The hyperfine ground state of a copper complex with 18 nuclei

A spin 1/2, S₁, has H = Σ A S₁·I (model values, MHz) with 1 × ¹H (I = 1/2, A = 15), 1 × ¹⁴N (I = 1, A = 12), 2 × ¹H (I = 1/2, A = 10), 2 × ³¹P (I = 1/2, A = 5), 8 × ¹⁴N (I = 1, A = 3), 2 × ¹⁴N (I = 1, A = 2), 1 × ³¹P (I = 1/2, A = 1) and 1 × ⁶³Cu (I = 3/2, A = −24). Bound the lowest energy E₀.

Bounds are rounded outwards (lower ones down, upper ones up), term by term in the sums for δ. Errors come from the printed bounds.

E₀ is at least the sum of the minima of H's parts, and for spins a ≤ b a dot product lies between −a(b+1) and ab. Nucleus by nucleus, E₀ ≥ −15×(1/2)×(1/2 + 1) − 12×(1/2)×(1 + 1) − 2×10×(1/2)×(1/2 + 1) − 2×5×(1/2)×(1/2 + 1) − 8×3×(1/2)×(1 + 1) − 2×2×(1/2)×(1 + 1) − 1×(1/2)×(1/2 + 1) − 24×(1/2)×(3/2) = −92.5.

Call the groups' total spins S₂ to S₉. A star of bonds has no sign problem, so by Perron–Frobenius the ground state has each at its largest size, K = 1/2 for S₂, 1 for S₃, 2×1/2 = 1 for S₄, 2×1/2 = 1 for S₅, 8×1 = 8 for S₆, 2×1 = 2 for S₇, 1/2 for S₈ and 3/2 for S₉. Lieb–Mattis gives its total spin, S = |1/2 + 1 + 1 + 1 + 8 + 2 + 1/2 − 3/2 − 1/2| = 12. The collinear state gives E₀ ≤ −(1/2)×(15×1/2 + 12×1 + 10×1 + 5×1 + 3×8 + 2×2 + 1×1/2 + 24×3/2) = −49.5, and group by group E₀ ≥ −15×(1/2)×(1/2 + 1) − 12×(1/2)×(1 + 1) − 10×(1/2)×(1 + 1) − 5×(1/2)×(1 + 1) − 3×(1/2)×(8 + 1) − 2×(1/2)×(2 + 1) − 1×(1/2)×(1/2 + 1) − 24×(1/2)×(3/2) = −73.5.

Slice the couplings into nested layers, each with one coupling to a sum of spins S(…):
  3 S₁·S₂ ≥ −3×(1/2)×(1/2 + 1) = −2.25
  2 S₁·S(2,3) ≥ −2×(1/2)×(3/2 + 1) = −2.5
  5 S₁·S(2,3,4) ≥ −5×(1/2)×(5/2 + 1) = −8.75
  2 S₁·S(2,3,4,5) ≥ −2×(1/2)×(7/2 + 1) = −4.5
  S₁·S(2…6) ≥ −1×(1/2)×(23/2 + 1) = −6.25
  S₁·S(2…7) ≥ −1×(1/2)×(27/2 + 1) = −7.25
  S₁·S(2…8) ≥ −1×(1/2)×(14 + 1) = −7.5
  −24 S₁·S₉ ≥ −24×(1/2)×(3/2) = −18
So E₀ ≥ −57.

The negative couplings give at least −18, and the positive ones can be treated better. For spin 1/2 and A > 0 the ground state has every group up and the central spin down, mixed with single flip-flops. Its energy is −ΣAK/2 − δ, where the secular equation reads δ = Σ A²K/(2ΣAK + 2δ − A). Here 2ΣAK = 126 and A²K = 15²×1/2 = 112.5, 12²×1 = 144, 10²×1 = 100, 5²×1 = 25, 3²×8 = 72, 2²×2 = 8, 1²×1/2 = 0.5. The right side falls with δ, so upper and lower bounds alternate, starting from half the largest A:
  δ ≤ 7.5 gives δ ≥ 112.5/126 + 144/129 + 100/131 + 25/136 + 72/138 + 8/139 + 0.5/140 ≥ 0.892 + 1.116 + 0.763 + 0.183 + 0.521 + 0.057 + 0.003 = 3.535
  δ ≥ 3.535 gives δ ≤ 112.5/118.07 + 144/121.07 + 100/123.07 + 25/128.07 + 72/130.07 + 8/131.07 + 0.5/132.07 ≤ 0.953 + 1.19 + 0.813 + 0.196 + 0.554 + 0.062 + 0.004 = 3.772
  δ ≤ 3.772 gives δ ≥ 112.5/118.544 + 144/121.544 + 100/123.544 + 25/128.544 + 72/130.544 + 8/131.544 + 0.5/132.544 ≥ 0.949 + 1.1847 + 0.8094 + 0.1944 + 0.5515 + 0.0608 + 0.0037 = 3.7535
  δ ≥ 3.7535 gives δ ≤ 112.5/118.507 + 144/121.507 + 100/123.507 + 25/128.507 + 72/130.507 + 8/131.507 + 0.5/132.507 ≤ 0.9494 + 1.1852 + 0.8097 + 0.1946 + 0.5517 + 0.0609 + 0.0038 = 3.7553
So E₀ ≥ −18 − (126/4 + 3.7553) = −53.2553.

From above, couple spins of sizes a and b to c (a ⊗ b → c), step by step. In a coupled state Sᵢ acts as gᵢS(X) (projection theorem), with g = 1 at first. Joining X to Y adds the energy G times the product S(X)·S(Y), where G = Σ A gᵢgⱼ over the bonds between them:
  Align S(1,9) to 2: g = 1/4 for spin 1/2 and 3/4 for spin 3/2, inner bonds −24×0.75 = −18.
  Align S(2…6) to 23/2: g = 1/23 for spin 1/2, 2/23 for spin 1 and 16/23 for spin 8.
  Align S(7,8) to 5/2: g = 1/5 for spin 1/2 and 4/5 for spin 2.
  S(1,9) with S(2…6), 2 ⊗ 23/2 → 19/2: product (99.75 − 6 − 143.75)/2 = −25, G = 15×(1/23)×(1/4) + 12×(2/23)×(1/4) + 10×(2/23)×(1/4) + 5×(2/23)×(1/4) + 3×(1/4)×(16/23) = 117/92, energy −2925/92; g scales by (6 − 25)/99.75 = −4/21 and 25/21.
  S(1…6,9) with S(7,8), 19/2 ⊗ 5/2 → 12: product (156 − 99.75 − 8.75)/2 = 23.75, G = 2×(−1/21)×(4/5) + 1×(−1/21)×(1/5) = −3/35, energy −57/28.
So E₀ ≤ −18 − 2925/92 − 57/28 < −51.829, with S = 12.

Diagonalizing 335 states certifies −53.039 ≤ E₀ ≤ −53.038 MHz. Measured from the upper end, and relative to the 3.538 that it gains below the collinear state, the errors are 1115% for nuclei, 578% for groups, 112% for layers, 6.1% for δ and 34% for the coupled state. At total Sᶻ = 12, ⟨Sᶻ⟩ ≈ −0.441 for S₁, 0.465 for S₂, 0.946 for S₃, 0.957 for S₄, 0.984 for S₅, 7.945 for S₆, 1.993 for S₇, 0.500 for S₈ and −1.349 for S₉.